The second electron miniband of a nonpolar ZnO/MgZnO superlattice with seven layers in 13.4 nm

At zero in-plane momentum, an electron's envelope u(z) has H = −(d/dz) p (d/dz) + V, with p = (38.1/m) meV nm² for a relative mass m. These model layers repeat without end:

layer | material | d (nm) | V (meV) | m
1 | Mg0.3Zn0.7O | 1 | 420 | 0.3
2 | ZnO | 3.5 | 0 | 0.24
3 | Mg0.3Zn0.7O | 1 | 420 | 0.3
4 | ZnO | 2.5 | 0 | 0.24
5 | Mg0.1Zn0.9O | 1.2 | 140 | 0.26
6 | Mg0.3Zn0.7O | 1.2 | 420 | 0.3
7 | Mg0.1Zn0.9O | 3 | 140 | 0.26

Enclose miniband 2 for all Bloch vectors, in meV.

All bounds are rounded outwards (lower ones down, upper ones up). Widths, gaps and percentages come from the printed bounds.

A free (Neumann) cut lets u jump, so it can only lower the levels. A hard (Dirichlet) one forces u = 0, and can only raise them. Neither leaves any dependence on the Bloch vector. Cutting all seven interfaces leaves boxes with levels V + p(jπ/d)², from j = 0 if free and j = 1 if hard. Here p ≈ 127.0, 158.75, 127.0, 158.75, 146.5, 127.0, 146.5 and pπ²/d² ≈ 1253, 127.9, 1253, 250.7, 1004, 870.4, 160.7. Rounded outwards, the free levels start 0, 0, 127 and the hard ones 128, 251, 301.

Cutting through the middles of layers 1, 3 and 6 leaves three wells.

between layers | lowest free levels ≥ | lowest hard levels ≤
1 and 3 | 53.57, 213.68 | 77.81, 312.41
3 and 6 | 73.82, 255.34 | 93.73, 337.69
6 and 1 | 191.28 | 228.55

Sorted, these put miniband 2 in [73.82, 93.73] and miniband 3 above 191.28, which proves a gap between them.

Each level is certified by a count. A layer's solution with end values u and w gives ⟨H − E⟩ = a(u² + w²) − 2buw, where q = √(|E − V|/p), a = pq cot qd and b = pq/sin qd (hyperbolic if E < V). Adding these forms gives an exact Schur complement, a cyclic matrix in which neighbouring interfaces couple by −b (the last by +b if u is antiperiodic). So the levels below E number Σ ⌊qd/π⌋, over layers with E > V, plus that matrix's negative pivots (Wittrick–Williams).

By Floquet theory the bottom of miniband 2 is the second antiperiodic level. At E = 85.58, with p and q unrounded in the later columns:

layer | E − V | q | qd | a | b
1 | −334.42 | 1.6227 | 1.623 | 222.7910 | 84.6434
2 | 85.58 | 0.7342 | 2.570 | −181.1268 | 215.3897
3 | −334.42 | 1.6227 | 1.623 | 222.7910 | 84.6434
4 | 85.58 | 0.7342 | 1.836 | −31.6027 | 120.7665
5 | −54.42 | 0.6094 | 0.731 | 143.1448 | 111.8741
6 | −334.42 | 1.6227 | 1.947 | 214.6489 | 60.0235
7 | −54.42 | 0.6094 | 1.828 | 94.0354 | 29.4625

From the interface before layer 1, the diagonal is 316.8264, 41.6642, 41.6642, 191.1883, 111.5421, 357.7937, 308.6843 and the corner entry 29.4625. These rounded entries have pivots 317, 19.1, −2394, 194, 36.4, 14.3, 0.42, of the same signs as the exact ones, so the count is 0 + 1 = 1 and the bottom is above 85.58.

The top of miniband 2 is the second periodic level. At E = 85.69:

layer | E − V | q | qd | a | b
1 | −334.31 | 1.6225 | 1.622 | 222.7637 | 84.6539
2 | 85.69 | 0.7347 | 2.571 | −181.9024 | 216.0828
3 | −334.31 | 1.6225 | 1.622 | 222.7637 | 84.6539
4 | 85.69 | 0.7347 | 1.837 | −31.7707 | 120.8829
5 | −54.31 | 0.6088 | 0.731 | 143.1038 | 111.8936
6 | −334.31 | 1.6225 | 1.947 | 214.6192 | 60.0336
7 | −54.31 | 0.6088 | 1.826 | 93.9583 | 29.4900

From the interface before layer 1, the diagonal is 316.7220, 40.8613, 40.8613, 190.9930, 111.3331, 357.7230, 308.5775 and the corner entry −29.4900. These rounded entries have pivots 317, 18.2, −2520, 194, 35.9, 9.4, −3.0, of the same signs as the exact ones, so the count is 0 + 2 = 2 and the top is below 85.69.

Bisecting on the same count gives the levels for each choice of cut:

cut at | bottom ≥ | top ≤ | excess over the last row's width | time
every interface | 0 | 251 | 2.3×10⁵% | –
every barrier | 73.82 | 93.73 | 1.8×10⁴% | 0.3 s
middle of layer 1 only | 84.79 | 86.99 | 1937% | 0.1 s on average
middle of layer 2 only | 64 | 201 | 1.3×10⁵% | –
middle of layer 3 only | 74.9 | 92.0 | 1.6×10⁴% | –
middle of layer 4 only | 70 | 202 | 1.2×10⁵% | –
middle of layer 5 only | 69.2 | 109.9 | 3.8×10⁴% | –
middle of layer 6 only | 84.36 | 86.98 | 2326% | –
middle of layer 7 only | 85.580 | 85.689 | 0.93% | –
no cut | 85.580 | 85.688 | – | 0.1 s

The free cut in layer 3 loses about 11 at the bottom. Adding γu² just after it and subtracting γu² just before it changes nothing in the uncut crystal, but makes the bound 82.587 at γ = 160, 85.503 at γ = 330 and 75.561 at γ = 650 meV nm. These γ are chosen from the uncut crystal's edge state, as about half, once and twice its p(du/dz)/u ≈ 327 there.

With no cut, the bottom is also at most 85.581 and the top at least 85.687, so the width lies in [0.106, 0.108]. Miniband 1 ends in [62.457, 62.458], so the gap below lies in [23.122, 23.124]. Miniband 3 starts in [202.595, 202.596], so the gap above lies in [116.907, 116.909].